The ground-state spin of Cr₁₂ as a 12-site fragment of the kagome lattice

All 12 sites are Cr³⁺ (s = 3/2). H = Σ J Sᵢ·Sⱼ over 16 bonds (model values, cm⁻¹):
J = 16 on 2–6, 3–4, 4–7, 6–8, 7–10, 9–10
J = 12 on 1–4, 1–5, 2–3, 3–7, 4–5, 7–9, 8–9, 10–11, 10–12, 11–12
Without diagonalizing, which total spin from 0 to 18 has the least energy E(S)? M is the total Sᶻ.

Bounds are rounded outwards (lower ones down, upper ones up). Differences and the percentage come from the printed bounds.

Lieb–Mattis fails on the loop 1–4–5–1, with its 3 antiferromagnetic bonds. A best collinear state turns 2, 4, 8, 10 down and frustrates 1–5, 3–7, 7–9, 11–12, for an energy −486 + 2×108 = −270 and |M| = 6. Others tie with it at |M| = 0 and 3. A matrix-product state certifies E(1) ≤ −409.22. Any sector with a lower bound above that is out.

Split H − 32M into solvable pieces, whose minima add up to a lower bound. S(A) sums the spins on the sites A, and a ⊗ b → c gives the sizes of two spins and of their sum. M′ is a piece's own M:
  4 S₁·S₅ − 16M′ is least at 3/2 ⊗ 3/2 → 3: 4×2.25 − 16×3 = −39; likewise S₁₁·S₁₂
  12 S₂·S₃ − 16M′ is least at 3/2 ⊗ 3/2 → 1: 12×(−2.75) − 16×1 = −49; likewise S₈·S₉
  16 S₂·S₆ − 16M′ is least at 3/2 ⊗ 3/2 → 0: 16×(−3.75) − 16×0 = −60; likewise S₆·S₈
  4 S₄·S(1,3,5,7) is least at 3/2 ⊗ 6 → 9/2: 4×(−10.5) = −42; likewise S₁₀·S(7,9,11,12)
  4 S(1,4,5)² − 16M′ is least at spin 3/2: 4×3.75 − 16×(3/2) = −9; likewise S(10,11,12)²
  6 S(3,4,7)² − 16M′ is least at spin 1/2: 6×0.75 − 16×(1/2) = −3.5; likewise S(7,9,10)²
Bonds in several pieces get their full J: 8 + 4 = 12 on 1–4, 1–5; 12 + 4 = 16 on 3–4, 4–7 (and bonds equivalent by symmetry). The pieces' fields total 2×16 = 32 on every site. Subtract the squares' s(s+1) terms, 225. The sum is −2×39 − 2×49 − 2×60 − 2×42 − 2×9 − 2×3.5 − 225 = −630, so at M = S, E(S) ≥ −630 + 32S. That reaches −409.22 at S ≈ 6.90, and excludes S ≥ 7.

A moment bound minimizes ⟨H⟩ requiring only ⟨O†O⟩ ≥ 0 for spin polynomials O of a given degree (at degree 3, scalars and vectors on connected sites), and that S² acts as S(S+1) in the moments used. Optimality adds two facts about a sector's lowest state: ⟨[H, Sᵢ·Sⱼ×Sₖ]⟩ = 0, and ⟨[O, [H, O]]⟩ ≥ 0 for O = Σ c Sᵢ·Sⱼ. Certified bounds on E(S) (costs are for S = 1), with a dash where one wasn't run:
S | multiplets | degree 1 (26 moments, <0.1 s) ≥ | degree 2 (654, 0.4 s) ≥ | + optimality (654, 0.9 s) ≥ | + degree 3 (1871, 3 s) ≥ | trial ≤
0 | 52,844 | −501.55 | −415.95 | −414.05 | −409.97 | −403.93
1 | 149,226 | −512.26 | −417.16 | −415.15 | −411.20 | −409.22
2 | 220,286 | −514.97 | −414.14 | −412.21 | −408.34 | −402.64
3 | 256,816 | −513.44 | −407.14 | – | – | –
4 | 258,192 | −507.86 | −396.08 | – | – | –
5 | 231,308 | −498.30 | −380.88 | – | – | –
6 | 187,396 | −484.84 | −361.67 | – | – | –
The spins not listed are already excluded.

Degree 1 removes none; degree 2 removes S = 3 to 6; optimality removes none; degree 3 removes S = 2. E(1) is enclosed to 1.98 cm⁻¹ (0.48% of 409.22). The bounds don't decide between S = 0 and 1. The trial energy for S = 0 is 5.29 cm⁻¹ above that for 1, and E(0) is enclosed to 6.04.

Uncertified mean ⟨Sᶻᵢ⟩ at M = S = 1 in the last relaxation (trial state in brackets): 0.32 (0.32) on {1,5,11,12}, −0.37 (−0.41) on {2,8}, 0.44 (0.48) on {3,9}, −0.64 (−0.66) on {4,10}, 0.38 (0.41) on {6}, 0.48 (0.49) on {7}.